Is there a gap in a qubit chain with the moves 001 ↔ 100 and 011 ↔ 101?

Each site of an infinite chain has the states |0⟩, |1⟩, and H = Σhᵢ, where hᵢ acts on 3 consecutive sites as P₁ + P₂ + P₃, with orthogonal projectors on
P₁: |001⟩ − 2|100⟩
P₂: 2|011⟩ − 3|101⟩
P₃: the span of |010⟩, |110⟩, |111⟩
Bound Δ, the infimum of the positive spectrum over all finite defects and domain walls between zero-energy states.

All bounds are rounded outwards (lower ones down, upper ones up). The percentage width comes from the printed bounds, as does the percentage after “at least”, which is rounded down.

The moves conserve the count N(1). Up to period 3, the repeating pattern on which no term acts is 0.

Upper bounds. H maps a finite defect in such patterns only to other shapes and positions of it, and any positive level among these is at least Δ (z is the Bloch phase per step, tried at ±1). A search of hundreds of defects for low levels gave this example:
- …000 1 000… only hops, in steps of 2. On it 5H = 10 − 2z − 2z⁻¹. At z = 1 this is 6/5.

On 4 sites, h₁+h₂ splits the strings on which it acts into connected classes:
0001 0100: [[1,−2], [−2,9]]/5, characteristic polynomial 5x² − 10x + 1, eigenvalues (5 − 2√5)/5, (5 + 2√5)/5
0010 1000: [[6,−2], [−2,4]]/5, characteristic polynomial 5x² − 10x + 4, eigenvalues (5 − √5)/5, (5 + √5)/5
0011 0101 1001 1100: [[33,−30,−26,0], [−30,110,0,0], [−26,0,65,−26], [0,0,−26,117]]/65, characteristic polynomial (x − 1)(x − 2)(325x² − 650x + 93), eigenvalues (65 − 2√754)/65, 1, (65 + 2√754)/65, 2
0110 1010: [[17,−6], [−6,22]]/13, eigenvalues 1, 2
0111 1011 1101: [[17,−6,0], [−6,13,−6], [0,−6,22]]/13, eigenvalues 7/13, 19/13, 2
1110 (and 1 more with this spectrum): 2

On 5 sites, h₁+h₂+h₃ has these lowest classes:
00001 00100 10000: [[1,−2,0], [−2,10,−2], [0,−2,4]]/5, characteristic polynomial 25x³ − 75x² + 46x − 4, eigenvalues 0.104, 0.701, 2.19
00010 01000: [[6,−2], [−2,9]]/5, eigenvalues 1, 2
00011 00101 01001 01100 10001 10100: [[33,−30,−26,0,0,0], [−30,123,0,0,−26,0], [−26,0,130,−26,0,0], [0,0,−26,137,0,−30], [0,−26,0,0,65,−26], [0,0,0,−30,−26,162]]/65, eigenvalues 0.256, 0.800, 1.57, 2.16, …
00110 01010 10010 11000: [[98,−30,−26,0], [−30,175,0,0], [−26,0,130,−26], [0,0,−26,117]]/65, characteristic polynomial 325x⁴ − 2600x³ + 7503x² − 9212x + 4048, eigenvalues 1.12, 1.62, 2.38, 2.88
00111 01011 01101 10011 10101 11001 11100: [[98,−30,0,−26,0,0,0], [−30,130,−30,0,0,0,0], [0,−30,130,0,−30,0,0], [−26,0,0,85,−30,−26,0], [0,0,−30,−30,155,0,0], [0,0,0,−26,0,130,−26], [0,0,0,0,0,−26,182]]/65, eigenvalues 0.725, 1.34, 1.62, 1.96, …
01111 10111 11011 11101: [[30,−6,0,0], [−6,26,−6,0], [0,−6,26,−6], [0,0,−6,35]]/13, characteristic polynomial (x − 2)(x − 3)(169x² − 676x + 604), eigenvalues (26 − 6√2)/13, 2, (26 + 6√2)/13, 3

A short certificate, checked exactly, is M = 0.96{h₁,h₂} + 0.04{h₂,h₃} + {h₁,h₃} + ΣᵢΣ_P aᵢ(P) Pᵢ ≥ 0, where h = ΣP:
projector | a₁, a₂, a₃ | 1 − Σa
P₁ | 0.89, −0.86, 0.24 | 0.73
P₂ | −1.4, −0.4, 2.07 | 0.73
P₃ | −0.8, 0.64, 0.43 | 0.73
The anticommutators have total weight 1 at each distance up to 2, as in H², and farther terms commute and have products ≥ 0. So the translates of M add up to at most H² − 0.73H, and Δ ≥ 0.73.

Lower bounds. Let εₘ be the least nonzero level of m consecutive terms with open ends. Terms more than 2 apart commute, so their products are ≥ 0, and ‖h‖ ≤ 1. Squaring the block and adding its translates, as Knabe did, then gives Δ ≥ (mεₘ − 2²)/(m − 2), which no length below makes positive. More flexibly, a semidefinite program makes Σᵢⱼhᵢhⱼ/(m − |i − j|) − γΣhᵢ/m + Y⊗1 − 1⊗Y ≥ 0 on the block, where Y acts on the excited states of m − 1 terms, within each class of strings that they connect. Over all translates Y cancels and only distant products are missing, so H² ≥ γH and Δ ≥ γ.
m | largest matrix | εₘ ≥ | in the class of | unknowns in Y | γ | seconds
3 | 7 | 0.1039 | 00001 | 27 | 1.19999 | 0.06
4 | 13 | 0.1108 | 000001 | – | not run | 0.01
5 | 24 | 0.1107 | 0000001 | – | not run | 0.02
6 | 46 | 0.1110 | 00000001 | – | not run | 0.02
7 | 86 | 0.1110 | 000000001 | – | not run | 0.04
8 | 166 | 0.1111 | 0000000001 | – | not run | 0.09
9 | 314 | 0.1111 | 00000000001 | – | not run | 0.3

What mattered at m = 3. Each version of that inequality is limited by a worst block state (uncertified), whose products at distance 0, 1, … add up to about the best γ, in units of its energy. With Y = 0 it has 15, 26, 59% of its energy on successive terms, whereas Y forces equal shares.
version | % of its energy in the leading parts of h | products by distance | γ
Y = 0 | P₁: 74, P₃: 26 | 1.000, −0.794, −0.706 | none
full | P₃: 83, P₁: 17 | 1.000, 0.333, −0.133 | 1.19999

So 1.19999 ≤ Δ ≤ 6/5, a width of under 0.001% of the upper bound. The level ε₉ ≤ 0.1112, with ≈0, ≈0, ≈0, <1, <1, 2, 3, 42, 53% of its energy on successive terms, lies at least 90% below Δ: the ends put it inside the bulk gap.